Free energy of a sixteen-vertex model on the square lattice

Each edge of the infinite square lattice is empty (0) or carries a bond (1). A vertex has Boltzmann weight 1 with no bond, one bond, two bonds at a right angle or three bonds; 2 with two bonds in line; and is otherwise forbidden. Bound κ = lim Z^(1/N), where Z sums these weights on a rectangle of N vertices, with the outgoing edges free. The free energy per vertex is −kT ln κ.

Bounds are rounded outwards (lower ones down, upper ones up), and the gaps between them come from the printed numbers.

Let λₙ and μₙ be the growth factors of Z per row on an open strip and on a cylinder, with rows of n vertices. Building Z column by column instead uses a matrix S that is symmetric, because the weights are mirror symmetric. Rayleigh's principle for S, with half of a strip as trial vector, gives κ^(n−m) ≥ λₙ/λₘ for even m < n, and tr Sⁿ gives κⁿ ≤ μₙ for even n (Calkin–Wilf).

Each growth factor is the top eigenvalue of a transfer matrix T, in which a row stands for the n edges that lead to the next. Rows equivalent under spatial symmetry form one class. Entry (i, j) sums the weights of all rows of class j that can follow one of class i. Rows that are forbidden, or that nothing can follow, are left out.

With no vertices a row is one free edge, so λ₀ = 2.
Strip of 1, on 0, 1: T = [5 4; 4 4], so λ₁ = (9 + √65)/2 ≈ 8.5311.
Strip of 2, on 00, 01, 11: T = [13 20 8; 10 17 8; 8 16 10] has the characteristic factor x³ − 40x² + 129x − 18, so λ₂ ≈ 36.477.
Cylinder of 2, joined both ways round, on 00, 01, 11: T = [7 10 4; 5 8 4; 4 8 6] has the characteristic factor x³ − 21x² + 48x − 4, so μ₂ ≈ 18.404.
Strip of 3, on 000, 001, 010, 011, 101, 111: T = [34 52 25 40 20 16; 26 43 20 36 18 16; 25 40 20 36 16 16; 20 36 18 39 16 20; 20 36 16 32 17 16; 16 32 16 40 16 24] maps (32, 27, 26, 25, 23, 24) to (4986, 4211, 4052, 3903, 3603, 3736), so 3736/24 ≤ λ₃ ≤ 3603/23. Numerically, λ₃ ≈ 155.99.
Cylinder of 3, on 000, 001, 011, 111: T = [18 39 30 8; 13 30 26 8; 10 26 27 10; 8 24 30 14] maps (41, 33, 31, 32) to (3211, 2585, 2425, 2498), so 2498/32 ≤ μ₃ ≤ 2585/33. Numerically, μ₃ ≈ 78.264.
Strip of 4, on 0000, 0001, 0010, 0011, 0101, 0110, 0111, 1001, 1011, 1111: T = [89 136 130 104 100 50 80 52 80 32; 68 112 102 92 85 40 72 46 76 32; 65 102 101 86 80 45 76 40 68 32; 52 92 86 91 76 40 82 40 78 40; 50 85 80 76 70 36 68 36 66 32; 50 80 90 80 72 53 92 32 64 40; 40 72 76 82 68 46 95 32 72 48; 52 92 80 80 72 32 64 41 72 32; 40 76 68 78 66 32 72 36 75 40; 32 64 64 80 64 40 96 32 80 58] maps (33, 28, 27, 26, 23, 25, 24, 24, 22, 23) to (22173, 18721, 17945, 17292, 15360, 16685, 15970, 15828, 14792, 15294), so 15828/24 ≤ λ₄ ≤ 14792/22. Numerically, λ₄ ≈ 667.10.
Cylinder of 4, on 0000, 0001, 0011, 0101, 0111, 1111: T = [47 136 104 50 80 16; 34 103 86 40 72 16; 26 86 83 36 78 20; 25 80 72 34 66 16; 20 72 78 33 82 24; 16 64 80 32 96 34] maps (36, 29, 27, 24, 25, 26) to (12060, 9709, 9005, 8046, 8380, 8644), so 8644/26 ≤ μ₄ ≤ 8046/24. Numerically, μ₄ ≈ 334.50.

Each eigenvalue lies between a Rayleigh quotient and the largest ratio (Tv)ᵢ/vᵢ of a positive vector (Collatz–Wielandt), and what follows uses those enclosures unrounded, or the exact values. The table takes the best m, and gives the least gap so far in ln κ over the estimated entropy, Δ ≈ 1.29 per vertex.
n | m | κ ≥ | κ ≤ | gap/Δ | time
1 | 0 | 4.2655 | – | – | <0.01 s
2 | 0 | 4.2706 | 4.2900 | 0.35% | <0.01 s
3 | 2 | 4.2764 | – | 0.25% | <0.01 s
4 | 2 | 4.27648 | 4.27662 | 0.0025% | <0.01 s
5 | 4 | 4.276532 | – | 0.0016% | <0.01 s
6 | 4 | 4.2765335 | 4.2765352 | 3.1×10⁻⁵% | <0.01 s
7 | 6 | 4.27653437 | – | 1.5×10⁻⁵% | <0.01 s
8 | 6 | 4.276534390 | 4.276534413 | 4.2×10⁻⁷% | <0.01 s

The trial vector may also weight the states 0, 1 along each side of the strip: (11, 10) lifts √(λ₂/λ₀) from 4.2706 to 4.2745, and (12, 11) lifts √(λ₄/λ₂) from 4.27648031 to 4.27653381.

Altogether 1.4531429596 ≤ ln κ ≤ 1.4531429651. With all weights raised to the powers 1 ∓ 0.0002, μ₈ gives κ ≤ 4.276394384 and κ ≤ 4.276674463. As ln κ is convex in that power, chords to κ ≥ 4.276534390 bound its slope, the mean log weight per vertex: 0.163693 ≤ ⟨ln w⟩ ≤ 0.163767. So the entropy has 1.289375 ≤ ln κ − ⟨ln w⟩ ≤ 1.289450.